Heat-bath dynamics of the paths of a 3-state Markov chain

A doubly infinite sequence of the letters a, b, c is a stationary Markov chain, whose transition matrix is [[1,3,2], [5,0,1], [1,4,1]]/6. At rate 1 each site is redrawn given all the others. Bound the generator's gap Δ in equilibrium.

All bounds are rounded outwards (lower ones down, upper ones up). The percentage width comes from the printed bounds, as does the percentage after “at least”, which is rounded down.

Minus the generator is H = Σhᵢ, with projectors hᵢ = 1 − (conditional average over site i). In each context, with a dot for that site, the odds of a:b:c are
1:15:2 in a·a
3:0:8 in a·b
2:3:2 in a·c
5:0:1 in b·a
15:0:4 in b·b
10:0:1 in b·c
1:20:1 in c·a
3:0:4 in c·b
2:4:1 in c·c
The moves connect all fillings of 2 or more sites, so only constants are invariant.

Path coupling gives Δ ≥ κ if a one-site difference between two copies always heals faster, by κ, than it spreads. The same update rule extends to forbidden configurations, so the copies may pass through those. The difference heals at rate 1, and spreads at the total variation by which it shifts a neighbour's law. When the site beyond is a, b, c, that is:
difference | left | right | worst total
a/b | 5/6, 5/114, 10/11 | 5/6, 108/209, 48/77 | 115/66
a/c | 17/42, 5/66, 26/77 | 5/66, 12/77, 1/7 | 37/66
b/c | 34/77, 25/209, 4/7 | 10/11, 48/133, 48/77 | 114/77
So κ = 1 − 115/66 = −49/66, which fails.

H² is H plus anticommutators, and only nearby ones can be negative. They obey {hᵢ,hⱼ} ≥ −c(hᵢ + hⱼ), with c the largest canonical correlation below 1 between the two sites, given the rest. The leading cases, one for each nonzero value:
context | joint weights | c²
a··a | [[1,15,2], [15,0,3], [2,40,2]] | 68607x² − 48517x + 360 = 0, x = 0.700
a··b | [[3,0,8], [45,0,12], [6,0,8]] | 0.182
a··c | [[2,3,2], [30,0,3], [4,8,2]] | 41503x² − 20713x + 384 = 0, x = 0.480
b··a | [[5,75,10], [0,0,0], [1,20,1]] | 0.00830
b··b | [[15,0,40], [0,0,0], [3,0,4]] | 60²/(55·7·18·44) = 10/847
b··c | [[10,15,10], [0,0,0], [2,4,1]] | 25/1463
c··a | [[1,15,2], [20,0,4], [1,20,1]] | 53361x² − 41209x + 240 = 0, x = 0.766
c··b | [[3,0,8], [60,0,16], [3,0,4]] | 0.159
c··c | [[2,3,2], [40,0,4], [2,4,1]] | 290521x² − 150087x + 2304 = 0, x = 0.501
So c ≤ 0.876: H² ≥ (1 − 2c)H has coefficient −0.752 and fails.

The transfer matrix on a, b, c is [[1,3,2], [5,0,1], [1,4,1]]/6. From (3x + 1)²(x − 1) = 0 its top eigenvalue is 1, with left vector (26, 23, 15) and right (1, 1, 1). So P(aa) = 13/192, P(ab) = 13/64, P(ac) = 13/96, P(ba) = 115/384, P(bc) = 23/384, P(ca) = 5/128, P(cb) = 5/32, P(cc) = 5/128.

Upper bounds. A test function Σₓe^(ikx)uₓ gives Δ ≤ f/S, its Dirichlet form over its variance, per site. Below, [w] is 1 where the string w occurs and 0 elsewhere. For u = [b] at k = π, f sums probability × rate × |change|² over one direction of each move that contributes: (b→a)c 23/384 × 2/7 × 1; a(b→a)a 65/384 × 1/18 × 1; a(c→b)a 13/576 × 5/6 × 1; a(c→b)c 13/576 × 3/7 × 1; c(b→a)a 25/192 × 1/22 × 1; c(c→b)a 5/768 × 10/11 × 1; c(c→b)c 5/768 × 4/7 × 1. S is the Fourier sum of the covariances at all distances, and both come from unrounded values. The best few distinct bounds from each length of string, with k the best multiple of π/2 or π/3 for each u:
u | mean | covariance at distance 0, 1, … | k | S | f | Δ ≤
[a] | 13/32 | 247/1024, −299/3072, 39/1024 | π | 143/256 | 0.127 | 0.228
[b] | 23/64 | 943/4096, −529/4096, 0.0605 | π | 713/1024 | 0.0706 | 0.102
[a] − [b] | 3/64 | 3127/4096, −0.437, 0.207 | π | 2405/1024 | 0.262 | 0.112
[b] − [c] | 1/8 | 37/64, −37/192, 37/576 | π | 37/32 | 0.279 | 0.242
[ab] | 13/64 | 663/4096, −169/4096, 533/12288 | π | 429/1024 | 0.115 | 0.275
[ba] | 115/384 | 0.210, −0.0897, 575/16384 | π | 0.502 | 0.0890 | 0.178
[aba] | 65/384 | 0.141, −0.0287, 0.0419 | π | 0.3368 | 0.1416 | 0.421
[bab] | 115/768 | 0.127, −0.0224, 0.0400 | π | 0.3330 | 0.1074 | 0.323
Optimizing u on 2, 3, 4, 5, 6 sites (5, 14, 38, 104, 284 parameters, 0.8 s) gives Δ ≤ 0.0884, 0.0718, 0.0711, 0.0710, 0.0710 at k = π.

Lower bounds. Let εₘ be the least nonzero level of m consecutive terms with the worst fixed boundary. Terms more than 1 apart commute, so their products are ≥ 0, and ‖h‖ ≤ 1. Squaring the block and adding its translates, as Knabe did, then gives Δ ≥ (mεₘ − 1)/(m − 1), which no length below makes positive. A semidefinite program also finds a γ for which H² − γH splits into positive m-term pieces and positive distant products, so Δ ≥ γ.
m | largest matrix | εₘ ≥ | that boundary | unknowns in the program | γ | seconds
2 | 8 | 0.1245 | c…a | 17 | fails (≈ −0.49) | 0.03
3 | 22 | 0.1162 | a…a | 178 | fails (≈ −0.0054) | 0.09
4 | 60 | 0.1075 | a…c | 1470 | 0.0646 | 2
5 | 164 | 0.0963 | a…a | – | not run | 0.09

So 0.0646 ≤ Δ ≤ 0.0710, a width of 9.0% of the upper bound. The level ε₅ exceeds Δ by at least 35%.